Weighted cluster bounds for the Hubbard model on the trellis lattice at n = 1

Spin-½ electrons move on an infinite two-dimensional lattice with sites A and B in each cell. Each cell's bonds, with the far end's cell offset in brackets, are of three types:
  α (legs): A–A(1,0), B–B(1,0), with t = 1
  β (rungs): A–B, with t = 1
  γ (between ladders): B–A(0,1), B–A(1,1), with t = 0.25
Each site has five bonds.

  H = −Σ_bonds t T_ij + Σ_sites U d_i,

with T_ij = Σ_σ (c†_iσ c_jσ + h.c.), n_i = n_i↑ + n_i↓ and d_i = n_i↑ n_i↓. Here U = 3. There is n = 1 electron per site, and e is the ground-state energy per site. How well do clusters of 2 to 8 sites, and stars, bound e from below?

Bounds are rounded outwards (lower ones down, upper ones up), and levels are rounded down unless marked “about”; a tiny safety margin can shift even round values. Unless stated otherwise, gaps and percentages come from the printed numbers.

Single bonds. Sharing each site's terms equally among its bonds writes H as a sum of two-site operators h.
  α, 2 per cell: h = −T_12 + 0.6(d_1 + d_2). With N = 0 to 4 electrons the lowest levels are 0, −1, 0.3 − 0.1√409 ≥ −1.7224, −0.4 and 1.2.
  β, 1 per cell: the same h as α.
  γ, 2 per cell: h = −0.25 T_12 + 0.6(d_1 + d_2). The levels are 0, −0.25, 0.3 − 0.1√34 ≥ −0.2831, 0.35 and 1.2.
The minima add, so e ≥ [2 × (−1.7224) − 1.7224 + 2 × (−0.2831)]/2 = −2.8667.

Stars. Give each site its own terms, with μ = 1.5, and half of each of its bonds. Its neighbours then enter through a single orbital 2, with hopping ½√(Σt²).
  Σt² = 3 × 1² + 2 × 0.25², so h = −√0.78125 T_12 + 3 d_1 − 1.5 n_1, with lowest levels 0, −0.75 − 0.125√86 ≥ −1.9093, −0.75 − 0.25√59 ≥ −2.6703, −0.75 − 0.125√86 ≥ −1.9093 and 0 for N = 0 to 4.
So e ≥ [2 × (−2.6703) + 1.5 × 2]/2 = −1.1703.

Upper bounds come from trial states. Uncorrelated sites, filled at random so as to minimize just the on-site terms, have energy 0. A Hartree–Fock state in a doubled cell (local spins up to 0.30, hardly any net spin) gives e ≤ −0.7793. Separate strips holding 3/5 of the bonds, in matrix-product states of bond dimension 120, give e ≤ −0.8338. A gap is the distance from a lower bound to −0.8338, relative to the energy 0.8338 gained over the uncorrelated sites.

Anderson's clusters. Averaging a ground state over the lattice's symmetries keeps its energy and gives equivalent terms equal means. All sites are equivalent. So if a cluster operator h has the same total coefficient, for each type of term, as one cell of H − μ Σ n_i, then 2e − 2μ = ⟨h⟩, which is at least the lowest level λ of h over all sectors of particle number and Sᶻ. Each bound has its own best μ, and a cluster's means refer to a mixture of the lowest states of h with the right density. Several clusters (I, II, …) may share h, and then their λ add. In equal sharing, each of them counts once for every symmetric copy that it has per cell. The table gives the lower bound on e when each total is shared equally, and when the shares are optimized. Sites are named by position, so B10 is site B of cell (1,0).
row | sites | shape | bonds | largest sector | equal weights | optimized | gap | seconds
(a) | A00 B00 A10; B00 A01 A11 | path; triangle | 1α 1β; 1α 2γ | 9 | −1.8765 | −1.7244 | 107% | 0.1
(b) | A00 B00 B10 A11 | triangle, one dangling site | 1α 1β 2γ | 36 | −1.8771 | −1.6452 | 97% | 0.1
(c) | A00 B00 A10 B10 A11 | triangle, 4-ring | 2α 2β 2γ | 100 | −1.5322 | −1.4224 | 71% | 0.1
(d) | A00 B00 A01 B10 A11 | two triangles, one dangling site | 2α 1β 3γ | 100 | −1.8379 | −1.6265 | 95% | 0.2
(e) | A00 B00 A01 A10 B10 A11 | two triangles, 4-ring | 3α 2β 3γ | 400 | −1.4207 | −1.4018 | 68% | 0.7
(f) | B00 A01 B10 A11 B11 A21 | three triangles, one dangling site | 3α 1β 4γ | 400 | −1.5565 | −1.1703 | 40% | 1
(g) | A01 B01 B10 A11 B11 A21 B21 | triangle, two 4-rings | 4α 3β 2γ | 1225 | −1.2612 | −1.1217 | 35% | 2
(h) | B00 A01 A10 B10 A11 B20 A21 | four triangles, one dangling site | 4α 1β 5γ | 1225 | −1.4999 | −1.1703 | 40% | 9
(i) | A00 B00 A10 B10 A11 A20 B20 A21 | three triangles, two 4-rings | 5α 3β 4γ | 4900 | −1.2565 | −1.0806 | 30% | 10
(j) | B00 A01 A10 B10 A11 B11 B20 A21 | four triangles, two dangling sites | 4α 2β 5γ | 4900 | −1.3289 | −1.1628 | 39% | 21
With equal weights (b), (f), (h) and (j) each lose to some smaller cluster. Optimized, (f) with 6 sites beats every equal-weight row. At equal size, optimized (g) beats (h) despite having fewer bonds.

Number the sites as listed, from 1. Row (a) has bonds α 13, β 12 in I and α 23, γ 12 13 in II. Its optimized weights, at μ = 1.99, round to
  h on I = −1.55 T_13 − T_12 + 3.85 d_1 − 0.15 d_2 + 1.03 d_3 − 1.92 n_1 + 0.07 n_2 − 0.52 n_3.
  h on II = −0.45 T_23 − 0.5(T_12 + T_13)/2 + 0.01 d_1 + 1.26(d_2 + d_3)/2 − 0.13 n_1 − 1.48(n_2 + n_3)/2.
With 0, 1, 2, … electrons the lowest levels are about 0.00, −3.15, −5.044, −5.048, −5.054, −3.16, −0.01 on I; 0.00, −1.30, −2.378, −2.381, −2.380, −2.29, −1.95 on II. The proved minima give e ≥ [−5.0539 − 2.3811 + 1.99 × 2]/2 = −1.7275. A separate certificate, not shown, has less rounded coefficients, and its own minima over all particle numbers give −1.7244.

Row (e) has bonds α 14 25 36, β 12 45, γ 23 26 56. Its optimized weights, at μ = 1.51, round to
  h = −0.58 T_14 − 1.35 T_25 − 0.07 T_36 − 0.5 T_12 − 0.5 T_45 − 0.23 T_23 − 0.04 T_26 − 0.23 T_56 + 0.74 d_1 + 2.21 d_2 − 0.01 d_3 + 0.88 d_4 + 2.06 d_5 + 0.12 d_6 − 0.36 n_1 − 1.14 n_2 + 0.02 n_3 − 0.43 n_4 − 1.05 n_5 − 0.06 n_6.
The levels are about 0.00, −2.62, −4.59, −5.29, −5.76, −5.815, −5.824, −5.789, −5.71, −5.23, −4.54, −2.61, −0.04. The proved minimum gives e ≥ [−5.8237 + 1.51 × 2]/2 ≥ −1.4019. A separate certificate with less rounded coefficients gives −1.4018.

Row (f) has bonds α 13 24 46, β 45, γ 12 14 34 36. Its optimized weights, at μ = 1.5, round to
  h = −2(T_24 + T_46)/2 − T_45 − 0.5(T_14 + T_34)/2 + 6 d_4 − 3 n_4.
The levels are about 0.00, −3.82, −5.341, −5.341, −5.341, −5.341, −5.341, −5.341, −5.341, −5.341, −5.341, −3.82, 0.00. The proved minimum gives e ≥ [−5.3406 + 1.5 × 2]/2 = −1.1703.

Row (g) has bonds α 14 25 46 57, β 12 45 67, γ 34 36. In its certificate, at μ = 1.79, h is the sum over rows of the coefficient times the average of the operators.
operators | equal share | mean at equal shares (uncertified) | optimized coefficient, rounded
T_ij on α bonds, total −2:
  T_14 | 1/4 | 1.34 | −0.84
  T_25 | 1/4 | 1.33 | −0.21
  T_46 | 1/4 | 1.24 | −0.81
  T_57 | 1/4 | 1.34 | −0.14
T_ij on β bonds, total −1:
  T_12 | 1/3 | 0.87 | −0.2
  T_45 | 1/3 | 0.07 | −0.68
  T_67 | 1/3 | 0.91 | −0.12
T_ij on γ bonds, total −0.5:
  T_34 | 1/2 | 0.43 | −0.37
  T_36 | 1/2 | 0.58 | −0.13
d_i, total 6:
  d_1 | 1/7 | 0.18 | 0.73
  d_2 | 1/7 | 0.17 | 0.2
  d_3 | 1/7 | 0.08 | −0.01
  d_4 | 1/7 | 0.18 | 3.49
  d_5 | 1/7 | 0.19 | 0.66
  d_6 | 1/7 | 0.16 | 0.82
  d_7 | 1/7 | 0.18 | 0.11
n_i, total −3.58:
  n_1 | 1/7 | 1.02 | −0.33
  n_2 | 1/7 | 1.00 | −0.24
  n_3 | 1/7 | 1.04 | −0.04
  n_4 | 1/7 | 0.97 | −1.89
  n_5 | 1/7 | 1.00 | −0.4
  n_6 | 1/7 | 0.96 | −0.62
  n_7 | 1/7 | 1.01 | −0.06
The levels are about 0.00, −2.76, −4.45, −4.99, −5.41, −5.68, −5.826, −5.823, −5.820, −5.77, −5.63, −5.39, −5.10, −3.65, −1.16. The proved minimum gives e ≥ [−5.8259 + 1.79 × 2]/2 ≥ −1.1230. A separate certificate with less rounded coefficients gives −1.1217. Equal weights let ⟨T_67⟩ exceed ⟨T_45⟩ by 0.84, and the optimum brings both to about 0.65.

Reweighting (g) gains 0.1395, or 33% of its gap at equal weights. By the unrounded bounds of separate runs, reweighting only T_ij gives 40% of that gain, only d_i gives 8% and only n_i gives 2%. Reweighting all but T_ij gives 32%, all but d_i gives 42% and all but n_i gives 52%.

The gap 0.2879 of (g) splits among the terms of H by the difference of their uncertified means:
term | coefficient per site | mean in the bound | in the best trial state | part of the gap
T_ij on α bonds | −1 | 1.1667 | 0.9416 | 0.225
T_ij on β bonds | −0.5 | 0.6491 | 0.6418 | 0.004
T_ij on γ bonds | −0.25 | 0.5147 | 0.0000 | 0.129
d_i | 3 | 0.1661 | 0.1429 | −0.070

Result: −1.0806 ≤ e ≤ −0.8338, a gap of 30%. The lower bound comes from row (i), by a separate certificate that is not shown. The best mean-field energy found, −0.7793, is too high by 0.0545 to 0.3013.